Bounds on the spread of a π₁ hole in cyclobutenedione

Cyclobutenedione, C₄H₂O₂, is the planar ring C(O)–C(O)–CH–CH, numbered 1 to 4 in that order, with O5 on C1 and O6 on C2. The ring atoms lie on a circle in the yz plane, with z pointing from its centre to the middle of C1–C2 and numbers increasing from +z towards +y, and outside bonds are radial. Its bonds, and their symmetric copies, are C1–C2 = 1.58, C2–C3 = 1.51, C3–C4 = 1.36, C1–O5 = 1.19 and C–H = 1.09 Å. Ĥ is the Coulomb Hamiltonian of 6 π electrons (36 more are frozen) in 6 orbitals: π₁² π₂² π₃² of Hartree–Fock (RHF) in cc-pVDZ, and the 3 virtual π combinations closest to the STO-3G space. Its rounded integrals define a finite-basis problem, not the continuum one. Energies are in eV, with totals counted from E(RHF) = −302.320 Eh. The Fock levels are π₁ −16.64 (23% each on C1 and C2), π₂ −14.67 (34% each on O5 and O6), π₃ −11.57 (37% each on C3 and C4), π₄ 4.12 (33% each on C3 and C4), π₅ 4.82 (27% each on C1 and C2) and π₆ 10.67 (25% each on C1 and C2). Percentages are uncertified weights of orbitals on atoms and, below, of vectors in excitations i → a of the RHF determinant (only the largest are listed).

ψ is the lowest of 92 ¹A₁ states (in C₂v). An electron is suddenly removed from π₁. Bound the probability F(t) that the ion is left less than t above ψ, from k Lanczos steps on the normalized hole state. Their diagonal and off-diagonal elements a_k and b_k are fixed by its first 2k energy moments (ψ comes from an untimed, verified diagonalization). Bounds are rounded outwards. Widths are taken from the printed bounds; other table entries, intermediate steps and diagnostics use unrounded values.

The π₁ spin orbital has occupation 0.9762, and its hole spreads over 105 ²B₁ states with mean a₁ = 17.209, against Koopmans' 16.64. The variance, b₁² = 3.195², is 30% π₂ π₃ → π₄, 26% π₂² → π₅ and 16% π₃² → π₅. By Cantelli, F(13) ≤ 3.195²/(3.195² + 4.209²) ≈ 0.366 and F(25) ≥ 7.791²/(3.195² + 7.791²) ≈ 0.856.

With a₂ = 24.496 and b₂ = 5.829, the orthonormal polynomials at t = 19 are p₁ = 1.791/3.195 = 0.5606 and p₂ = (−5.496×0.5606 − 3.195)/5.829 = −1.0767. So a line at 19 can hold at most 1/(1 + 0.5606² + 1.0767²) ≈ 0.405. It does so when the Lanczos matrix is extended to 3×3 with the diagonal element 19 − 5.829×0.5606/(−1.0767) ≈ 22.0, which gives the rounded weights 0.5559 at 15, 0.4043 at 19 and 0.0397 at 29.7. By the Chebyshev–Markov–Stieltjes inequalities, its weight below t, without and with that line, encloses the true one: F(19) is in [0.555, 0.961]. No gap is needed.

The chain goes on with (a, b) = (31.4, 10.2), (39.9, 10.2), …, and 32 steps take 2 ms. The table bounds F(t), and its last row the most that any cell of a fine partition of the energy axis can hold:
t | k = 1 | k = 2 | k = 4 | k = 8 | k = 16 | k = 32
13 | [0, 0.366] | [0, 0.145] | [0, 0.021] | [0, 0.001] | [0, 0.001] | [0, 0.001]
15 | [0, 0.677] | [0, 0.552] | [0, 0.378] | [0, 0.035] | [0, 0.001] | [0, 0.001]
16 | [0, 0.875] | [0, 0.875] | [0.106, 0.803] | [0.636, 0.712] | [0.697, 0.699] | [0.698, 0.699]
17 | [0, 0.996] | [0.116, 0.937] | [0.489, 0.833] | [0.687, 0.722] | [0.697, 0.700] | [0.698, 0.699]
18 | [0.057, 1] | [0.375, 0.951] | [0.619, 0.863] | [0.694, 0.750] | [0.698, 0.704] | [0.698, 0.699]
19 | [0.238, 1] | [0.555, 0.961] | [0.674, 0.902] | [0.697, 0.843] | [0.698, 0.839] | [0.829, 0.830]
21 | [0.584, 1] | [0.728, 0.979] | [0.742, 0.971] | [0.814, 0.950] | [0.834, 0.931] | [0.911, 0.912]
25 | [0.856, 1] | [0.858, 1] | [0.912, 0.992] | [0.939, 0.978] | [0.952, 0.970] | [0.959, 0.960]
any one line | ≤ 1 | ≤ 0.91 | ≤ 0.78 | ≤ 0.71 | ≤ 0.70 | ≤ 0.70

Diagonalization (uncertified) finds the main lines 0.70 at 15.46 (66% π₁ hole), 0.13 at 18.96 (20% π₃² → π₅), 0.081 at 20.75 (57% π₂ π₃ → π₄) and 0.047 at 22.40 (16% π₁² → π₅). By k = 32, at least 30% of the π₁ hole is provably outside its strongest line.

For each hole, the same bounds on F at a window's two ends bound the weight in it:
hole | occupation | a₁ | b₁ | k | heaviest Ritz line | window | weight in it
π₁ | 0.976 | 17.21 | 3.19 | 32 | 0.698 at 15.46 | 13 to 17 | [0.698, 0.699]
π₂ | 0.970 | 15.58 | 4.07 | 32 | 0.806 at 13.83 | 12 to 16 | [0.806, 0.807]
π₃ | 0.962 | 12.09 | 3.40 | 32 | 0.952 at 11.35 | 9 to 13 | [0.951, 0.952]